Anharmonic zero-point energy of ClTeBr

In dimensionless normal coordinates q ∈ ℝ³, without rotational and Coriolis terms, model ClTeBr by H = Σωᵢ(pᵢ² + qᵢ²)/2 + V₃ + V₄ + 0.003Σqᵢ⁶, with pᵢ = −i∂ᵢ. In cm⁻¹, ω₁ = 359 (Te–Cl stretch), ω₂ = 250 (Te–Br stretch) and ω₃ = 102 (bend), and

V₃ = −15q₁³ + 3.6q₁²q₂ − 4.2q₁q₂q₃ + 6q₁q₃² − 9.1q₂³ − 1.7q₃³,
V₄ = 0.86q₁⁴ − 0.055q₁²q₂² − 1.4q₁²q₃² + 0.4q₂⁴ − 0.26q₂²q₃² + 0.15q₃⁴.

These are the leading terms, rounded, of a fit to B3LYP/def2-TZVPP gradients, and the sextic wall is added by hand. Bound the lowest eigenvalue E. All claims are about this model, not about experiment.

Bounds, including any figure marked "at least", are rounded outwards (lower ones down, upper ones up), and the threshold for t is rounded up. Widths and percentages come from the printed numbers.

The wall is needed. Without it, the potential along q = t(1, 0, 1) is 230.5t² − 10.7t³ − 0.39t⁴, negative beyond t = 14.2, so a wave packet moved out there has arbitrarily low energy.

The harmonic ground state has energy 355.5, plus ¾(0.86 + 0.4 + 0.15) + ¼(−0.055 − 1.4 − 0.26) = 0.62875 from V₄ and 0.016875 from the wall. So E ≤ 356.145625. At second order, V₃'s mean slopes lower this by 19.5²/718 + 11.85²/500 + 2.55²/204 = 0.842, and its three-quantum states by 0.269 (0.157 from q₁³). The result, 355.035, is no bound.

For polynomials Wᵢ(q), ‖(∂ᵢ + Wᵢ)ψ‖² ≥ 0 says that pᵢ² ≥ ∂ᵢWᵢ − Wᵢ². So E ≥ L if the potential plus Σωᵢ(∂ᵢWᵢ − Wᵢ²)/2 − L is a sum of squares. A semidefinite program finds W and a Gram matrix of size 20, which are then made exact and checked. The slack is the distance from L to the best upper bound, 355.0441, relative to the 1.10 by which the harmonic state lies above that.

terms in Wᵢ | coefficients | L | slack | time
linear | 12 | 282.4 | 6600% | 100 ms
linear, and qᵢ², qᵢ³ | 18 | 348.4 | 604% | 70 ms
any quadratic (without qᵢ³) | 30 | 346.4 | 786% | 100 ms
cubic in qᵢ and one other mode | 48 | 353.6 | 131% | 100 ms
any cubic | 60 | 355.007 | 3.4% | 200 ms

Ritz's method gives E ≤ 355.309 with up to 2 quanta (10 states), 355.0445 with up to 4 quanta (35 states) and 355.0441 with up to 6 quanta (84 states). Up to 14 quanta change none of these digits.

The last certificate's largest terms are

W₁ ≈ 0.9998q₁ − 0.0416q₁² − 0.0386 + 0.0103q₃² + 0.0064q₁q₂
W₂ ≈ 0.9997q₂ − 0.0363q₂² − 0.0316 − 0.0061q₁q₃ + 0.0052q₁²
W₃ ≈ 0.9999q₃ + 0.0223q₁q₃ − 0.0175 − 0.0165q₃² − 0.0072q₁²q₃

To first order, −15q₁³ calls for 3·(−15)/1077 = −0.042 as the coefficient of q₁² in W₁; the optimum has −0.042. The dual program is a relaxation: it minimizes the energy over moments of q that obey just these inequalities. The next table gives the fall in L when one Wᵢ alone is kept linear, and uncertified moments for linear W / cubic W / the best Ritz state.

mode | loss | ⟨q⟩ | ⟨q²⟩ | ⟨q⁴⟩
1 (359) | 30 | 0.021 / 0.054 / 0.054 | 0.637 / 0.506 / 0.505 | 54.71 / 0.69 / 0.77
2 (250) | 20 | 0.020 / 0.047 / 0.047 | 0.622 / 0.504 / 0.504 | 33.19 / 0.74 / 0.77
3 (102) | 2.2 | −0.002 / 0.025 / 0.025 | 0.634 / 0.502 / 0.502 | 37.21 / 0.76 / 0.76

Of the first row's slack, the second row (one-mode terms) removes 91%, and the fourth (those and pairs of modes) 98.0%. For this model of ClTeBr, 355.007 ≤ E ≤ 355.0441, a width of 0.010% of E. The harmonic value 355.5 is too high by at least 0.45, and the second-order one is not excluded. With the wall raised from 0.003, the same methods give [355.043, 355.080] (width 0.037) at 0.009 and [355.121, 355.202] (width 0.081) at 0.03.

Gaps and ratios use the printed bounds unless stated. Intermediate decimals and uncertified values are each rounded from full precision, but the second-order result uses the printed terms. The final lower bound is the row 'any cubic', and needs its whole certificate, not just the terms printed.